The Hartree–Fock weight in sextet MnS, from energy moments

MnS has a bond of 2.06 Å, with z pointing from Mn to S. Ĥ is the Coulomb Hamiltonian of 13 electrons (28 more are frozen) in 10 orbitals: 9σ² 10σ² 4π⁴ 1δ² 11σ¹ 5π² of Hartree–Fock (ROHF) in def2-TZVP, and the virtual combination closest to the MINAO space. Its rounded integrals define a finite-basis problem, not the continuum one. Energies are in mEh, with totals counted from E(ROHF) = −1547.352 Eh. The spin-averaged Fock levels are 9σ −805 (90% on S), 10σ −345 (77% on S), 4π −310 (95% on S), 1δ −176 (100% on Mn), 11σ −170 (99% on Mn), 5π −163 (96% on Mn) and 12σ 52 (69% on Mn). Percentages are uncertified weights of orbitals on atoms and, below, of vectors in excitations i → a of the ROHF determinant (only the largest are listed).

ψ is the lowest of 522 ⁶A₁ states (in C₂v), with energy E₀. Bound w = |⟨Φ|ψ⟩|², for the ROHF determinant Φ, from its Lanczos coefficients a_k (diagonal) and b_k, which encode its energy moments, and a sharp floor under the second level. Bounds are rounded outwards. Widths are taken from the printed bounds; other table entries, intermediate steps and diagnostics use unrounded values.

As exceptions, (V/D)², the share of the variance and the share of the slack come from the printed numbers.

The second ⁶A₁ level (68% 10σ → 12σ), rounded down, is β = 91. A verified Cholesky factorization of Ĥ − β plus a rank-one term proves that only ψ lies below it (this step needs the whole matrix, and is not timed below). So w is Φ's whole weight below 91. These are the heaviest excitations in ψ, each with the norm V and mean energy D of its part of ĤΦ, and the first-order weight (V/D)² (all uncertified):
excitation | coupling V | energy D | (V/D)² | weight in ψ
10σ → 12σ | 26 | 169 | 0.024 | 0.053
10σ² → 12σ² | 61 | 463 | 0.017 | 0.021
11σ → 12σ | 0 | – | 0 | 0.0071
4π 11σ → 5π 12σ | 14 | 286 | 0.0024 | 0.0051
10σ 4π → 5π 12σ | 40 | 712 | 0.0032 | 0.0038

Their V² make up 68% of the variance, b₁² = 95.70². With a₁ = 0, Cantelli's inequality gives w ≥ 91²/(91² + 95.70²) ≈ 0.474. Next, a₂ = 787.42, so the Ritz values are 393.71 ∓ √(393.71² + 95.70²) = −11.46 and 798.88. As E₀ is below the first, averaging (Ĥ − 798.88)² in Φ gives w ≤ (95.70² + 798.88²)/810.34² ≈ 0.986 (Gauss). For the other side, the pivots of the Lanczos matrix minus β start from d₁ = −91, with d₂ = 787.42 − 91 + 95.70²/91 = 797.1. Closing the chain with a* = β + b₂²/d₂ = 91 + 525.20²/797.1 = 437.0 makes β an eigenvalue, with the levels −37.6, 91 and 1171.1 (Gauss–Radau) and the lowest eigenvector (1, −0.3925, 0.4343). No spectrum with these moments has less weight below β (Chebyshev–Markov–Stieltjes), so w ≥ 1/(1 + 0.3925² + 0.4343²) ≈ 0.744.

Repeating this for 10 steps (3 ms to find a_k and b_k), the lowest levels also enclose E₀ (Lehmann, Ritz). The last column uses the uncertified w = 0.90144:
k | a_k | b_k | d_k | a* | E₀ ≥ | E₀ ≤ | w ≥ | w ≤ | width/(1 − w)
1 | 0 | 96 | −91 | −10 | −100.7 | 0 | 0.474 | 1 | 5.3
2 | 787 | 525 | 797 | 437 | −37.6 | −11.4 | 0.744 | 0.986 | 2.5
3 | 1187 | 745 | 750 | 831 | −27.8 | −15.9 | 0.826 | 0.968 | 1.4
4 | 2088 | 1129 | 1257 | 1105 | −23.9 | −17.8 | 0.869 | 0.955 | 0.87
5 | 2014 | 1227 | 909 | 1746 | −22.9 | −19.2 | 0.882 | 0.942 | 0.61
6 | 2970 | 1270 | 1223 | 1409 | −22.3 | −20.3 | 0.890 | 0.928 | 0.39
7 | 2420 | 1070 | 1011 | 1224 | −21.97 | −20.96 | 0.895 | 0.918 | 0.23
8 | 2066 | 1165 | 842 | 1702 | −21.87 | −21.33 | 0.897 | 0.911 | 0.14
9 | 3433 | 1654 | 1731 | 1671 | −21.80 | −21.49 | 0.8991 | 0.9072 | 0.082
10 | 2665 | 1182 | 994 | 1496 | −21.76 | −21.60 | 0.8999 | 0.9045 | 0.047

At k = 3, 53% of the slack is in the lower bound, whose spectrum puts 0.16 at 91. The true second level has 0.060, and the heaviest excited levels have 0.060 at 91 (68% 10σ → 12σ), 0.0099 at 151 (64% 10σ → 12σ) and 0.0063 at 157 (46% 4π 11σ → 5π 12σ), uncertified. Lowering β to 35 or 1 would leave w ≥ 0.559 or 0.104. Knowing E₀ = −21.70 would give Eckart's w ≥ 91/112.70 ≈ 0.807, and Gordon's w ≤ 1/(1 + (21.70/95.70)²) ≈ 0.952, and then [0.875, 0.927] at k = 2, [0.892, 0.916] at k = 3 and [0.896, 0.908] at k = 4.

Varying Mn–S, with new orbitals each time:
Mn–S | b₁ | a₂ | b₂ | β | w ≥ (Cantelli) | w at k = 2 | w later | heaviest excitation
1.80 Å | 113 | 899 | 560 | 104 | 0.460 | [0.753, 0.986] | [0.8836, 0.8884] at k = 9 | 5.3% 10σ → 12σ
2.06 Å | 96 | 787 | 525 | 91 | 0.474 | [0.744, 0.986] | [0.8999, 0.9045] at k = 10 | 5.3% 10σ → 12σ
2.30 Å | 101 | 670 | 482 | 66 | 0.298 | [0.590, 0.979] | [0.8820, 0.8855] at k = 12 | 6.0% 10σ → 12σ
2.50 Å | 109 | 620 | 457 | 48 | 0.162 | [0.440, 0.972] | [0.8583, 0.8616] at k = 12 | 6.6% 10σ → 12σ

So w is higher at 2.06 Å than at any other value shown.